BC¹⁰⁺ at a bond length of 1, lowest π state: a moment bootstrap for the energy, and which identities to add

An electron moves around two fixed nuclei on the z axis: A, of charge 6, at z = −0.5, and B, of charge 5, at z = 0.5. Its distances are a from A and b from B. E is the lowest level with angular momentum 1 about the z axis. In atomic units, without the constant Coulomb energy between A and B,
  H = −∇²/2 + V, with V = −6/a − 5/b.
A large variational calculation gives E ≈ −9.40695 (computed), and the continuum for this symmetry starts at 0. The task is to prove a lower bound without a basis set.

The configurations are |a − b| ≤ 1 ≤ a + b. Let c = (a² + b² − 1)/(2ab), the cosine of the angle between the directions to A and B. The lowest state is unique and has no nodes beyond those that its symmetry forces, so it is χ times a function of a and b, where χ = x + iy. As ∇²χ = 0, ∇²(χf) = χΔf, where Δf = ∇²f + 2∇χ·∇f/χ. Then
  |∇a|² = 1, |∇b|² = 1, ∇a·∇b = c, Δa = 4/a, Δb = 4/b.

Let ψ be the lowest state, ⟨X⟩ the mean of X with weight |ψ|², and g = ∇ ln(ψ/χ). For any function f, ⟨f(H − E)⟩ = 0, which after integrating by parts reads
  ⟨f|g|²/2 + f(V − E) − Δf/4⟩ = 0.
For any vector field Y, integrating by parts gives
  ⟨Y·g + div Y/2⟩ = 0,
where div includes the weight |χ|², so that div(h∇v) = ∇h·∇v + hΔv. Here Y and ∇f must stay bounded near the charges, have no jumps, and grow at most like a power, so that no boundary term is left. The bootstrap keeps a few of these identities, forgets that they come from a wave function, and allows any probability distribution of the configuration and of g that satisfies them. The bound is the lowest energy of any allowed distribution. An identity that this distribution already satisfies can't improve it alone. One that it violates may not either, if other distributions tie with it. To prove a bound, add the identities with multipliers, so that f and Y become sums. Completing the square in g gives
  ⟨f(V − E) − Δf/4 + div Y/2 − |Y|²/(2f)⟩ ≤ 0, provided that f ≥ 0.
So if the function in these brackets is nowhere negative with E₀ in place of E, then (E − E₀)⟨f⟩ ≥ 0, and E ≥ E₀. “Proved” means that this was verified rigorously for all configurations by Bernstein subdivision. Proved bounds are rounded down, and the gaps and their percentages come from the bounds and E as printed. Limits are for ε → 0⁺, and a vanishing probability can still add to a mean that is large there. The distributions are rounded, so they meet even the kept identities only to within about 3% of their terms.

Each round scans a list of 28 simple identities for single additions, taking each f with its matching Y. It also looks for groups, by adding all the identities up to some degree and, if they gain, dropping the least useful in turn. It sets aside additions that gain too little, are numerically doubtful, or would bring more than 6 new identities or 17 in all. Of the rest it keeps the one with the largest estimate of ln(old gap/new gap)/(n + 1), even if another has a better bound. Here n is the number of identities added, and the gap is to the computed E. Any other additions shown are picked afterwards, and only if their bounds are worse and don't nearly tie. The tests on the distributions also come afterwards, and play no part in the choice.

Start with (1), (2) and (3):
  (1) f = 1: ⟨|g|²⟩/2 − 6⟨1/a⟩ − 5⟨1/b⟩ − E = 0.
  (2) Y = ∇a: ⟨∇a·g⟩ + 2⟨1/a⟩ = 0.
  (3) Y = ∇b: ⟨∇b·g⟩ + 2⟨1/b⟩ = 0.
With f = 1 and Y = 3∇a + 2.5∇b, E ≥ −15.2 is proved, which leaves a gap of 5.8 to the computed E.
The allowed distribution with the lowest energy is about this one (computed), which no wave function has:
  probability 1 at a = 1, b = 2 (on the axis, on the side of A), with g = −3∇a − 2.5∇b
  probability 2.3ε at a = 1 + ε, b = ε (at B), with g = −3∇a − 2.5∇b
  probability 1.8ε at a = ε, b = 1 + ε (at A), with g = −3∇a − 2.5∇b

Round 1. Some of the candidate identities, tested on this distribution with E = −15.2:
  (4) f = a: ⟨a|g|²⟩/2 − ⟨1/a⟩ − 6 − 5⟨a/b⟩ − E⟨a⟩ = 0.
    Here the left side is 15.1 − 2.8 − 6.0 − 14.0 + 15.2 ≈ 7.5.
  (5) Y = a∇a: ⟨a∇a·g⟩ + 5/2 = 0.
    Here the left side is −5.50 + 2.50 ≈ −3.00.
  (6) Y = a∇b: ⟨a∇b·g⟩ + 2⟨a/b⟩ + ⟨c⟩/2 = 0.
    Here the left side is −5.50 + 5.60 + 0.50 ≈ 0.60.
  (7) f = b: ⟨b|g|²⟩/2 − ⟨1/b⟩ − 5 − 6⟨b/a⟩ − E⟨b⟩ = 0.
    Here the left side is 30.3 − 2.8 − 5.0 − 22.8 + 30.4 ≈ 30.1.
  (8) Y = b∇a: ⟨b∇a·g⟩ + 2⟨b/a⟩ + ⟨c⟩/2 = 0.
    Here the left side is −11.0 + 7.6 + 0.5 ≈ −2.9.
  (9) f = ab: ⟨ab|g|²⟩/2 − ⟨a/b⟩ − ⟨b/a⟩ − 5⟨a⟩ − 6⟨b⟩ − ⟨c⟩/2 − E⟨ab⟩ = 0.
    Here the left side is 30.3 − 2.8 − 3.8 − 5.0 − 12.0 − 0.5 + 30.4 ≈ 36.6.
  (10) Y = ab∇a: ⟨ab∇a·g⟩ + 5⟨b⟩/2 + ⟨ac⟩/2 = 0.
    Here the left side is −11.0 + 5.0 + 0.5 ≈ −5.5.
  (11) Y = ab∇b: ⟨ab∇b·g⟩ + 5⟨a⟩/2 + ⟨bc⟩/2 = 0.
    Here the left side is −11.0 + 2.5 + 1.0 ≈ −7.5.
  (12) f = b²: ⟨b²|g|²⟩/2 − 5/2 − 6⟨b²/a⟩ − 5⟨b⟩ − E⟨b²⟩ = 0.
    Here the left side is 60.5 − 2.5 − 34.8 − 10.0 + 60.8 ≈ 74.0.
  (13) Y = b²∇a: ⟨b²∇a·g⟩ + 2⟨b²/a⟩ + ⟨bc⟩ = 0.
    Here the left side is −22.0 + 11.6 + 2.0 ≈ −8.4.
  (14) Y = b²∇b: ⟨b²∇b·g⟩ + 3⟨b⟩ = 0.
    Here the left side is −22.0 + 6.0 ≈ −16.0.
Adding identities to those kept so far would give (computed):
  (4), (5) and (6): E ≥ −10.7
  (5), (6), (7) and (8): E ≥ −9.6
  (9), (10) and (11): no gain (meaning under about 1% of what is left to gain)
  (12), (13) and (14): E ≥ −10.9
Keep (5), (6), (7) and (8). Leaving one of them out would give, for example (computed):
  (5), (7) and (8) alone: E ≥ −10.1
  (6), (7) and (8) alone: E ≥ −10.8
With f = 1 + 0.71b and Y = (3.31 − 2.05a + 2.4b)∇a + (0.828 + 2.6a)∇b, E ≥ −9.607 is proved, which leaves a gap of 0.20.
The allowed distribution with the lowest energy is about this one (computed), which no wave function has:
  probability 0.327 at a = 1.15, b = 0.63 (on the side of B), with g = −1.7∇a − 2.64∇b
  probability 0.33 at a = 0.5, b = 1.5 (on the axis, on the side of A), with g = −2.85∇a − 1.03∇b
  probability 0.3 at a = 0.63, b = 0.49 (on the side of B), with g = −2.37∇a − 1.83∇b
  probability 0.043 at a = 2.4, b = 1.4 (on the axis, on the side of B), with g = −0.88∇a − 3.54∇b

Round 2. Some of the candidate identities, tested on this distribution with E = −9.607:
  (15) Y = b∇b: ⟨b∇b·g⟩ + 5/2 = 0.
    Here the left side is −2.97 + 2.50 ≈ −0.47.
  (4) as above.
    Here the left side is 5.31 − 1.44 − 6.00 − 5.83 + 8.01 ≈ 0.05.
Adding identities to those kept so far would give (computed):
  (15): E ≥ −9.547
  (4): E ≥ −9.596
Keep (15). With f = 1 + 0.573b and Y = (1.98 − 1.3a + 3b)∇a + (2 + 1.4a − 0.6b)∇b, E ≥ −9.552 is proved, which leaves a gap of 0.15.
The allowed distribution with the lowest energy is about this one (computed), which no wave function has:
  probability 0.51 at a = 1.03, b = 0.58 (on the side of B), with g = −1.79∇a − 2.32∇b
  probability 0.49 at a = 0.5, b = 1.1 (on the side of A), with g = −2.84∇a − 1.25∇b
  probability 0.078ε at a = 1/ε + 1, b = 1/ε (far away, on the axis, on the side of B), with g = −2.97∇a − 1.4∇b

Round 3. Some of the candidate identities, tested on this distribution with E = −9.552:
  (16) f = a²: ⟨a²|g|²⟩/2 − 5/2 − 5⟨a²/b⟩ − 6⟨a⟩ − E⟨a²⟩ = 0.
    Here the left side tends to +∞.
  (17) Y = a²∇a: ⟨a²∇a·g⟩ + 3⟨a⟩ = 0.
    Here the left side tends to −∞.
  (18) Y = a²∇b: ⟨a²∇b·g⟩ + 2⟨a²/b⟩ + ⟨ac⟩ = 0.
    Here the left side tends to −∞.
  (12) as above.
    Here the left side tends to +∞.
  (13) as above.
    Here the left side tends to −∞.
  (14) as above.
    Here the left side tends to −∞.
Adding identities to those kept so far would give (computed):
  (16), (17) and (18): E ≥ −9.486
  (12), (13) and (14): E ≥ −9.479
Keep (12), (13) and (14). Leaving one of them out would give, for example (computed):
  (12) and (13) alone: E ≥ −9.496
With f = 1 − 0.085b + 0.12b² and Y = (1.306 − 0.65a + 2b − 0.1b²)∇a + (2.129 + 0.6a − 1.54b + 0.4b²)∇b, E ≥ −9.482 is proved, which leaves a gap of 0.075.
The allowed distribution with the lowest energy is about this one (computed), which no wave function has:
  probability 0.377 at a = 0.46, b = 0.93 (on the side of A), with g = −2.71∇a − 1.29∇b
  probability 0.28 at a = 0.72, b = 1.36 (on the side of A), with g = −3.05∇a − 1.09∇b
  probability 0.25 at a = 1, b = 0.46 (on the side of B), with g = −1.58∇a − 2.13∇b
  probability 0.079 at a = 2.13, b = 1.13 (on the axis, on the side of B), with g = −1.94∇a − 2.06∇b
  probability 0.014 at a = 0.8, b = 1.8 (on the axis, on the side of A), with g = −3.29∇a − 0.92∇b

Round 4. Some of the candidate identities, tested on this distribution with E = −9.482:
  (18) as above.
    Here the left side is −2.68 + 2.12 + 0.39 ≈ −0.17.
  (4) as above.
    Here the left side is 4.88 − 1.51 − 6.00 − 5.17 + 7.63 ≈ −0.17.
  (10) as above.
    Here the left side is −2.58 + 2.40 + 0.20 ≈ 0.02.
  (9) as above.
    Here the left side is 5.04 − 1.03 − 1.48 − 4.02 − 5.77 − 0.19 + 7.21 ≈ −0.24.
  (11) as above.
    Here the left side is −2.26 + 2.01 + 0.22 ≈ −0.03.
Adding identities to those kept so far would give (computed):
  (18): E ≥ −9.474
  (4): E ≥ −9.468
  (10): no gain
  (9), (10) and (11): E ≥ −9.440
Keep (9), (10) and (11). Leaving one of them out would give, for example (computed):
  (9) and (10) alone: E ≥ −9.454
  (9) and (11) alone: E ≥ −9.441
With f = 1 − 0.125b − 0.17ab + 0.22b² and Y = (2.1986 − 0.954a + 0.3b − 0.2ab + 0.75b²)∇a + (1.141 + 1.22a − 0.26b − 0.8ab + 0.2b²)∇b, E ≥ −9.442 is proved, which leaves a gap of 0.035.
The allowed distribution with the lowest energy is about this one (computed), which no wave function has:
  probability 0.396 at a = 0.45, b = 0.97 (on the side of A), with g = −2.65∇a − 1.26∇b
  probability 0.25 at a = 0.95, b = 0.49 (on the side of B), with g = −1.67∇a − 2.03∇b
  probability 0.21 at a = 1.47, b = 1.06 (on the side of B), with g = −1.94∇a − 1.93∇b
  probability 0.1 at a = 0.97, b = 1.54 (on the side of A), with g = −2.99∇a − 1.12∇b
  probability 0.044 at a = 0.65, b = 1.65 (on the axis, on the side of A), with g = −3.22∇a − 0.984∇b

Round 5. Some of the candidate identities, tested on this distribution with E = −9.442:
  (19) f = b³: ⟨b³|g|²⟩/2 − 9⟨b⟩/2 − 6⟨b³/a⟩ − 5⟨b²⟩ − E⟨b³⟩ = 0.
    Here the left side is 8.0 − 4.3 − 10.1 − 5.1 + 11.4 ≈ −0.1.
  (20) Y = b³∇a: ⟨b³∇a·g⟩ + 2⟨b³/a⟩ + 3⟨b²c⟩/2 = 0.
    Here the left side is −4.17 + 3.37 + 0.82 ≈ 0.02.
  (21) Y = b³∇b: ⟨b³∇b·g⟩ + 7⟨b²⟩/2 = 0.
    Here the left side is −3.60 + 3.59 ≈ −0.01.
  (22) f = a³: ⟨a³|g|²⟩/2 − 9⟨a⟩/2 − 5⟨a³/b⟩ − 6⟨a²⟩ − E⟨a³⟩ = 0.
    Here the left side is 6.16 − 3.83 − 5.85 − 5.23 + 9.64 ≈ 0.89.
  (23) Y = a³∇a: ⟨a³∇a·g⟩ + 7⟨a²⟩/2 = 0.
    Here the left side is −3.17 + 3.05 ≈ −0.12.
  (24) Y = a³∇b: ⟨a³∇b·g⟩ + 2⟨a³/b⟩ + 3⟨a²c⟩/2 = 0.
    Here the left side is −3.15 + 2.34 + 0.71 ≈ −0.10.
  (4) as above.
    Here the left side is 4.81 − 1.46 − 6.00 − 5.20 + 8.03 ≈ 0.18.
  (25) f = ab²: ⟨ab²|g|²⟩/2 − 5⟨a⟩/2 − ⟨b²/a⟩ − 5⟨ab⟩ − 6⟨b²⟩ − ⟨bc⟩ − E⟨ab²⟩ = 0.
    Here the left side is 5.75 − 2.13 − 1.48 − 4.07 − 6.15 − 0.44 + 8.30 ≈ −0.22.
  (26) Y = ab²∇a: ⟨ab²∇a·g⟩ + 5⟨b²⟩/2 + ⟨abc⟩ = 0.
    Here the left side is −2.97 + 2.56 + 0.45 ≈ 0.04.
  (27) Y = ab²∇b: ⟨ab²∇b·g⟩ + 3⟨ab⟩ + ⟨b²c⟩/2 = 0.
    Here the left side is −2.69 + 2.44 + 0.27 ≈ 0.02.
Adding identities to those kept so far would give (computed):
  (19), (20) and (21): E ≥ −9.439
  (4): E ≥ −9.439
  (25), (26) and (27): E ≥ −9.434
  (22), (23) and (24): E ≥ −9.423
Keep (22), (23) and (24). Leaving one of them out would give, for example (computed):
  (22) and (23) alone: E ≥ −9.430
  (22) and (24) alone: E ≥ −9.433
With f = 1 + 0.1057b − 0.306ab + 0.157b² + 0.0692a³ and Y = (2.0774 − 0.672a + 1.18b − 0.8ab + 0.4b² + 0.13a³)∇a + (1.3337 + 1.075a − 0.42b − 0.66ab + 0.23b² + 0.17a³)∇b, E ≥ −9.4231 is proved, which leaves a gap of 0.016.

With 17 identities, the gap is 0.28% of the first one, and 0.17% of the binding energy.